A one-dimensional mixture of three Bose gases and two Fermi gases with contact repulsion

Spinless particles fill an infinite line, with ħ = 1, total density 1 and pair potentials λc δ(x − x′). We bound the ground-state energy per particle, E, at λ = 0.02, 0.1, 0.5 and 10.

Species | Density | Mass | c with A | c with B | c with C | c with D | c with E
A (boson) | 0.3 | 1 | 8 | 8 | 3 | 1 | 0
B (boson) | 0.1 | 2 | 8 | 8 | 4 | 1 | 1
C (boson) | 0.1 | 1 | 3 | 4 | 6 | 2 | 1
D (fermion) | 0.3 | 1.25 | 1 | 1 | 2 | – | 1
E (fermion) | 0.2 | 1 | 0 | 1 | 1 | 1 | –

Bounds on E and e(γ) are rounded outwards (lower ones down, upper ones up). Gaps come from the printed numbers.

A Lieb–Liniger gas of density n, inverse mass μ and coupling g has the energy density μn³e(γ)/2, with γ = g/(μn). Here e rises from γ at weak coupling to π²/3, and is enclosed from its integral equation, at the unrounded γ. The lowest state of any symmetry is bosonic, so this is a lower bound for any set of species that share μ and g. Split H into such pieces, where the μ's of those that hold a species add to at most its 1/mass, and the g's of those that hold a pair to at most its λc. The pieces' energies add to a lower bound. Like fermions never meet, so their coupling counts as ∞.

λ | Piece | n | μ | g | γ | e(γ) ≥ | Energy
0.02 | ABCD | 0.8 | 0.021 | 0.02 | 1.19 | 0.7290 | 0.00392
0.02 | ABC | 0.5 | 0.18 | 0.04 | 0.444 | 0.3313 | 0.00373
0.02 | CDE | 0.6 | 0.012 | 0.02 | 2.78 | 1.292 | 0.00167
0.02 | AB | 0.4 | 0.296 | 0.091 | 0.769 | 0.5202 | 0.00493
0.02 | BE | 0.3 | 0.003 | 0.009 | 10.0 | 2.310 | 0.00009
0.02 | A | 0.3 | 0.503 | 0.009 | 0.0596 | 0.05369 | 0.00036
0.02 | C | 0.1 | 0.787 | 0.04 | 0.508 | 0.3710 | 0.00015
0.02 | D | 0.3 | 0.767 | ∞ | ∞ | 3.289 | 0.03406
0.02 | E | 0.2 | 0.985 | ∞ | ∞ | 3.289 | 0.01296
So E ≥ 0.0618. Unused coupling: AB 0.009, BC 0.02, BE 0.011.
0.1 | ABCD | 0.8 | 0.081 | 0.1 | 1.54 | 0.8797 | 0.01824
0.1 | ABC | 0.5 | 0.21 | 0.2 | 1.90 | 1.016 | 0.01334
0.1 | CDE | 0.6 | 0.058 | 0.1 | 2.87 | 1.318 | 0.00826
0.1 | AB | 0.4 | 0.198 | 0.28 | 3.54 | 1.483 | 0.00940
0.1 | BE | 0.3 | 0.011 | 0.1 | 30.3 | 2.896 | 0.00043
0.1 | A | 0.3 | 0.511 | 0.22 | 1.44 | 0.8355 | 0.00576
0.1 | C | 0.1 | 0.651 | 0.2 | 3.07 | 1.370 | 0.00045
0.1 | D | 0.3 | 0.661 | ∞ | ∞ | 3.289 | 0.02935
0.1 | E | 0.2 | 0.931 | ∞ | ∞ | 3.289 | 0.01225
So E ≥ 0.0974. Unused coupling: AB 0.22, BB 0.12, BC 0.1.
0.5 | ABCD | 0.8 | 0.23 | 0.5 | 2.72 | 1.275 | 0.0751
0.5 | ABC | 0.5 | 0.266 | 0.99 | 7.44 | 2.090 | 0.0347
0.5 | CDE | 0.6 | 0.29 | 0.5 | 2.87 | 1.318 | 0.0413
0.5 | AC | 0.4 | 0.005 | 0.00985 | 4.93 | 1.756 | 0.0003
0.5 | A | 0.3 | 0.499 | 2.50015 | 16.7 | 2.631 | 0.0177
0.5 | B | 0.1 | 0.004 | 2.51 | 6280 | 3.287 | 7×10⁻⁶
0.5 | C | 0.1 | 0.209 | 1.00015 | 47.9 | 3.031 | 0.0003
0.5 | D | 0.3 | 0.28 | ∞ | ∞ | 3.289 | 0.0124
0.5 | E | 0.2 | 0.71 | ∞ | ∞ | 3.289 | 0.0093
So E ≥ 0.191. Unused coupling: AB 2.51, AC 0.00015, BC 0.51, BE 0.5.
10 | ABCD | 0.8 | 0.5 | 8.1 | 20.3 | 2.730 | 0.3494
10 | ACD | 0.7 | 0.16 | 1.86 | 16.6 | 2.628 | 0.0721
10 | CDE | 0.6 | 0.14 | 10 | 119 | 3.182 | 0.0481
10 | AC | 0.4 | 0.2 | 20 | 250 | 3.237 | 0.0207
10 | A | 0.3 | 0.14 | 50.04 | 1190 | 3.278 | 0.0062
10 | E | 0.2 | 0.86 | ∞ | ∞ | 3.289 | 0.0113
So E ≥ 0.507. Unused coupling: AB 71.9, AC 0.04, AD 0.04, BB 71.9, BC 31.9, BD 1.9, BE 10, CC 20.04, CD 0.04.

From above, a group of species shares one Lieb–Liniger wavefunction, with μ averaged over its particles and g over its pairs. Groups that overlap are independent, and add the mean field λc n n′ for each two of their species. Separate domains divide the line; n is then the density inside one, and its energy is weighted by its share.

λ | Group | Domain (share) | n | μ | g | γ | e(γ) ≤ | Energy
0.02 | AB | 1 (1) | 0.4 | 0.875 | 0.16 | 0.457 | 0.3394 | 0.00950
0.02 | C | 1 (1) | 0.1 | 1 | 0.12 | 1.20 | 0.7334 | 0.00037
0.02 | D | 1 (1) | 0.3 | 0.8 | ∞ | ∞ | 3.290 | 0.03553
0.02 | E | 1 (1) | 0.2 | 1 | ∞ | ∞ | 3.290 | 0.01316
Mean field adds 0.00820, so E ≤ 0.0668.
0.1 | AB | 1 (1) | 0.4 | 0.875 | 0.8 | 2.29 | 1.146 | 0.03209
0.1 | C | 1 (1) | 0.1 | 1 | 0.6 | 6.00 | 1.919 | 0.00096
0.1 | D | 1 (1) | 0.3 | 0.8 | ∞ | ∞ | 3.290 | 0.03553
0.1 | E | 1 (1) | 0.2 | 1 | ∞ | ∞ | 3.290 | 0.01316
Mean field adds 0.04100, so E ≤ 0.1228.
0.5 | ABC | 1 (1) | 0.5 | 0.9 | 3.2 | 7.11 | 2.055 | 0.1156
0.5 | D | 1 (1) | 0.3 | 0.8 | ∞ | ∞ | 3.290 | 0.0355
0.5 | E | 1 (1) | 0.2 | 1 | ∞ | ∞ | 3.290 | 0.0132
Mean field adds 0.1400, so E ≤ 0.305.
10 | A | 1 (0.41) | 30/41 | 1 | 80 | 109 | 3.173 | 0.2548
10 | E | 1 (0.41) | 20/41 | 1 | ∞ | ∞ | 3.290 | 0.0783
10 | B | 2 (0.1) | 1 | 0.5 | 80 | 160 | 3.210 | 0.0803
10 | C | 3 (0.13) | 10/13 | 1 | 60 | 78.0 | 3.128 | 0.0925
10 | D | 4 (0.36) | 5/6 | 0.8 | ∞ | ∞ | 3.290 | 0.2742
So E ≤ 0.781.

Method | λ = 0.02 | λ = 0.1 | λ = 0.5 | λ = 10
E ≥, pieces of one species (0.04 s per λ) | 0.0546 | 0.0673 | 0.084 | 0.094
E ≥, pieces of up to two species (0.2 s) | 0.0596 | 0.0899 | 0.161 | 0.302
E ≥, pieces of up to three species (0.2 s) | 0.0616 | 0.0958 | 0.182 | 0.440
E ≥, pieces of up to four species (0.3 s) | 0.0618 | 0.0974 | 0.191 | 0.507
E ≥, pieces of up to five species (0.3 s) | 0.0618 | 0.0974 | 0.191 | 0.507
E ≤, all independent | 0.0677 | 0.1324 | 0.410 | 6.595
E ≤, one group | 1.4640 | 1.4640 | 1.464 | 1.464
E ≤, all apart | 0.3624 | 0.5952 | 0.998 | 1.413
E ≤, best grouping | 0.0668 | 0.1228 | 0.305 | 0.781
best gap/upper bound | 7.5% | 21% | 37% | 35%